The best shape of cluster for the attractive Hubbard model on the Cairo pentagonal lattice at n = 13/12

Spin-½ electrons move on an infinite two-dimensional lattice with sites A, B, C, D, E and F in each cell. Each cell's bonds, with the far end's cell offset in brackets, are of two types:
  α: A–C, A–E, B–D, B–E, B–F(1,0), D–A(1,0), B–C(0,1), F–A(0,1)
  β: C–D, E–F
Coordination numbers are 4 for A and B, and 3 for C, D, E and F.

  H = −Σ_bonds t T_ij + Σ_sites U d_i,

with T_ij = Σ_σ (c†_iσ c_jσ + h.c.), n_i = n_i↑ + n_i↓ and d_i = n_i↑ n_i↓. Here t = 1 and U = −8. There are n = 13/12 electrons per site, or 13/2 per cell, and e is the ground-state energy per site.

Which of these clusters of four sites gives the highest lower bound on e? Sites are named by position, so B10 is site B of cell (1,0).
  (a) A00 B00 C00 D00
  (b) A00 B00 E00 F00
  (c) A00 C00 D00 E00

Bounds are rounded outwards (lower ones down, upper ones up). Gaps come from the printed numbers.

Averaging a ground state over the lattice's symmetries keeps its energy and gives equivalent terms equal means. The equivalent sites are A ~ B and C ~ D ~ E ~ F. So if a cluster operator h has the same total coefficient, for each type of term, as one cell of H − μ Σ n_i, then 6e − 6.5μ = ⟨h⟩, which is at least the lowest level λ of h over all sectors of particle number and Sᶻ. Each bound has its own best μ, and a cluster's means refer to a mixture of the lowest states of h with the right density. A cell has eight α bonds and two β bonds, so with the sites numbered as listed, equal weights are:
cluster | bonds | shape | weight of a bond (α, β) | of a site (A, C)
(a) | α 13 24, β 34 | path | 4, 2 | 1, 2
(b) | α 13 23, β 34 | star | 4, 2 | 1, 2
(c) | α 12 14, β 23 | path | 4, 2 | 2, 4/3

Upper bounds come from trial states. Uncorrelated sites, filled at random so as to minimize just the on-site terms, have energy −13/3. A BCS state (on-site pair amplitudes up to 0.45) gives e ≤ −4.7329. Separate strips holding 9/10 of the bonds, in matrix-product states of bond dimension 120, give e ≤ −4.7447. A gap is the distance from a lower bound to −4.7447, relative to the energy −13/3 + 4.7447 ≈ 0.4114 gained over the uncorrelated sites.

Each bound is at its best μ. N lists the particle numbers in one optimal mixture, with uncertified probabilities.
cluster | equal weights | optimized weights | gap | N | seconds
(a) | −5.6847 | −5.6847 | 228% | 4 | <0.1
(b) | −5.3995 | −5.1466 | 98% | 4 (0.67), 5 (0.13), 6 (0.20) | 0.1
(c) | −5.4232 | −5.3149 | 139% | 4 (0.80), 5 (0.04), 6 (0.16) | 0.1

Cluster (b) is best either way. Reweighting helps (b) most, by 0.2529.

The weights of (c), at μ = −3.66, round to
  h = −4.99 T_12 − 3.01 T_14 − 2 T_23 − 16 d_1 − 26.25 d_2 + 0.46 d_3 − 6.21 d_4 + 7.32 n_1 + 12.47 n_2 − 0.6 n_3 + 2.77 n_4.
With 0, 1, 2, … electrons the lowest levels are about 0.00, −1.03, −6.55, −7.30, −8.100, −8.099, −8.093, −4.33, −4.08. The proved minimum gives e ≥ [−8.1005 − 3.66 × 6.5]/6 ≥ −5.3151. A separate certificate, not shown, has less rounded coefficients, and its own minimum over all particle numbers gives −5.3149.

For (b), at μ = −3.91, h is the sum over rows of the coefficient times the average of the operators.
operators | equal share | mean at equal shares (uncertified) | optimized coefficient, rounded
d_i on C, D, E and F, total −32:
  d_3 | 1/2 | 0.34 | −32.21
  d_4 | 1/2 | 0.58 | 0.21
n_i on C, D, E and F, total 15.64:
  n_3 | 1/2 | 0.96 | 15.73
  n_4 | 1/2 | 1.18 | −0.09
The terms that leave no choice add −8(T_13 + T_23)/2 − 2 T_34 − 16(d_1 + d_2)/2 + 7.82(n_1 + n_2)/2.
The levels are about 0.00, −0.53, −5.444, −5.40, −5.464, −5.463, −5.465, −1.60, −1.08. The proved minimum gives e ≥ [−5.4648 − 3.91 × 6.5]/6 ≥ −5.1467. A separate certificate with less rounded coefficients gives −5.1466. Equal weights let ⟨d_4⟩ exceed ⟨d_3⟩ by 0.24, and the optimum brings both to about 0.40.

The gap 0.4019 of (b) splits among the terms of H by the difference of their uncertified means:
term | coefficient per site | mean in the bound | in the best trial state | part of the gap
T_ij on α bonds | −4/3 | 0.9667 | 0.4374 | 0.7057
T_ij on β bonds | −1/3 | 0.5197 | 0.5575 | −0.0126
d_i on A and B | −8/3 | 0.5785 | 0.4857 | 0.2475
d_i on C, D, E and F | −16/3 | 0.4016 | 0.5026 | −0.5387

Two shapes can share H, each adding its own λ. Pairing (b) with (c) gives −5.1423, and pairing it with (a) gains nothing at this precision.

Result: −5.1423 ≤ e ≤ −4.7447, a gap of 97%. The lower bound comes from pairing (b) with (c), by a separate certificate that is not shown. The best mean-field energy found, −4.7329, is too high by 0.0118 to 0.4094.

With U tripled, the optimized bounds become (a) −13.5713, (b) −13.2876 and (c) −13.3695, so the lead is unchanged.